The monomer–dimer gas on a two-dimensional net with coordination 3 and 5

The infinite net has sites A, B, C and D in each cell (r₁,r₂). The bonds are A–B(−1,0), A–C, A–C(0,−1), B–B(0,1), B–D, B–D(0,−1), C–D, D–D(0,1) and their translates, where a bare letter means cell 0. Dimers cover bonds, no two sharing a site, with activity z = 2. Bound the pressure p = lim (ln Z)/N per site.

Bounds are rounded outwards (lower ones down, upper ones up). Gaps and percentages come from the printed numbers.

By Heilmann–Lieb the matching polynomial's roots are real, with squares x ≤ 4(5 − 1) = 16. So p is the mean of g(x) = ½ ln(1 + 2x), whose derivatives alternate in sign. By Godsil, ⟨xᵏ⟩ counts closed walks of length 2k on the tree of self-avoiding paths.

From A or C, the paths of 1, 2, … steps number 3, 8, 28, 94, 278, and the closed walks of 2, 4, … steps 3, 3² + 4 + 2×2 = 17, 3³ + 2×3×8 + 4² + 2×2² + 28 = 127, then 1127 and 11135.
From B or D, the paths of 1, 2, … steps number 5, 18, 54, 152, 426, and the closed walks of 2, 4, … steps 5, 5² + 2 + 4×4 = 43, 5³ + 2×5×18 + 2² + 4×4² + 54 = 427, then 4525 and 49733.
With two rings of 3 bonds per cell, the mean first departs from that on the tree of all non-reversing paths at k = 3: 280 − 6×2/4 = 277.

For k = 0, 1, …, the moments mₖ = ⟨xᵏ⟩ begin 1, 4, 30, 277, 2826, 30434, 338451, 3842451. The means of (16 − x)xᵏ begin 12, 34, 203, 1606, 14782, 148493.

A Gauss, Radau or Lobatto rule replaces the spectrum by a few weighted nodes with the same moments up to order K, fixing none, one or both ends of x's range as nodes. The others are the roots of a polynomial that is orthogonal under the weight which vanishes at those ends. The rule integrates a Hermite interpolant of g, whose remainder has one sign, so rules with a node at 0 give lower bounds and the others upper bounds.
K = 1: Lobatto gives (3/4) g(0) + (1/4) g(16), so p ≥ 0.437.
   Gauss gives g(4), so p ≤ 1.099.
K = 2: Radau gives (7/15) g(0) + (8/15) g(15/2), so p ≥ 0.739.
   Radau gives (72/79) g(17/6) + (7/79) g(16) ≈ 0.865 + 0.155, so p ≤ 1.020.
K = 3: Lobatto gives (80/203) g(0) + 0.5678 g(203/34) + (13/341) g(16) ≈ 0 + 0.7269 + 0.0666, so p ≥ 0.793.
   Gauss, from the roots of 14x² − 157x + 208, gives 0.6973 g(1.535) + 0.302670 g(9.67935) ≈ 0.4894 + 0.4560, so p ≤ 0.946.
K = 4: Radau, from the roots of 208x² − 2994x + 8051, gives 0.2875 g(0) + 0.512056 g(3.57886) + 0.200402 g(10.8154) ≈ 0 + 0.53739 + 0.31256, so p ≥ 0.849.
   Radau, from the roots of 256x² − 2474x + 2679, gives 0.63297 g(1.243) + 0.35086 g(8.421) + 0.016171 g(16) ≈ 0.395 + 0.506 + 0.028, so p ≤ 0.929.
K = 5: Lobatto, from the roots of 2679x² − 35314x + 84302, gives 0.2630 g(0) + 0.49757 g(3.1308) + 0.23334 g(10.051) + 0.006055 g(16) ≈ 0 + 0.4932 + 0.3558 + 0.0106, so p ≥ 0.859.
   Gauss, from the roots of 463x³ − 8002x² + 32920x − 19871, gives 0.48027 g(0.7265) + 0.36578 g(5.203) + 0.15395 g(11.35) ≈ 0.2155 + 0.4452 + 0.2437, so p ≤ 0.905.
K = 6: Radau, from the roots of 99355x³ − 2030538x² + 11575324x − 16394481, gives 0.21275 g(0) + 0.41310 g(2.128) + 0.24786 g(6.652) + 0.12629 g(11.66) ≈ 0 + 0.3427 + 0.3297 + 0.2015, so p ≥ 0.873.
   Radau, from the roots of 354785x³ − 5746014x² + 21498196x − 11190211, gives 0.4441 g(0.6190) + 0.37670 g(4.673) + 0.17694 g(10.90) + 0.0022146 g(16) ≈ 0.179 + 0.440 + 0.277 + 0.004, so p ≤ 0.900.

Gaps are relative to the last row's midpoint, p ≈ 0.886, and some odd K are skipped.
K | p ≥ | p ≤ | gap/p
6 | 0.873 | 0.900 | 3.0%
7 | 0.876 | 0.893 | 1.9%
8 | 0.8815 | 0.8906 | 1.0%
10 | 0.8840 | 0.8875 | 0.40%
12 | 0.8850 | 0.8864 | 0.16%
14 | 0.88535 | 0.88587 | 0.059%
15 | 0.88540 | 0.88574 | 0.038%
These rules and 15 exact moments took 1 s. The Mayer series begins 4 − 30 + 1108/3 − 5652 ≈ −5309, with growing terms. Over a range of z, K = 8 gives:
z | p ≥ | p ≤
1/2 | 0.45307 | 0.45336
1 | 0.6506 | 0.6528
2 | 0.8815 | 0.8906
4 | 1.136 | 1.163
8 | 1.406 | 1.462
20 | 1.775 | 1.887

The covered share of the sites is ρ = ⟨zx/(1 + zx)⟩. Its derivatives in x alternate too, and the rules without the top node are Padé approximants. These are the first few.
ρ ≤ 4z/(1 + 4z) ≤ 0.8889
ρ ≥ 8z/(2 + 15z) = 0.5000
ρ ≤ (56z + 208z²)/(14 + 157z + 208z²) ≤ 0.8138
ρ ≥ (832z + 5736z²)/(208 + 2994z + 8051z²) ≥ 0.6408
ρ ≤ (1852z + 18118z² + 19871z³)/(463 + 8002z + 32920z² + 19871z³) ≤ 0.7657
K = 15 gives 0.7194 ≤ ρ ≤ 0.7215. The Bethe approximation, which ignores rings, gives p ≈ 0.8878, and that lies 0.23% of p above the upper bound.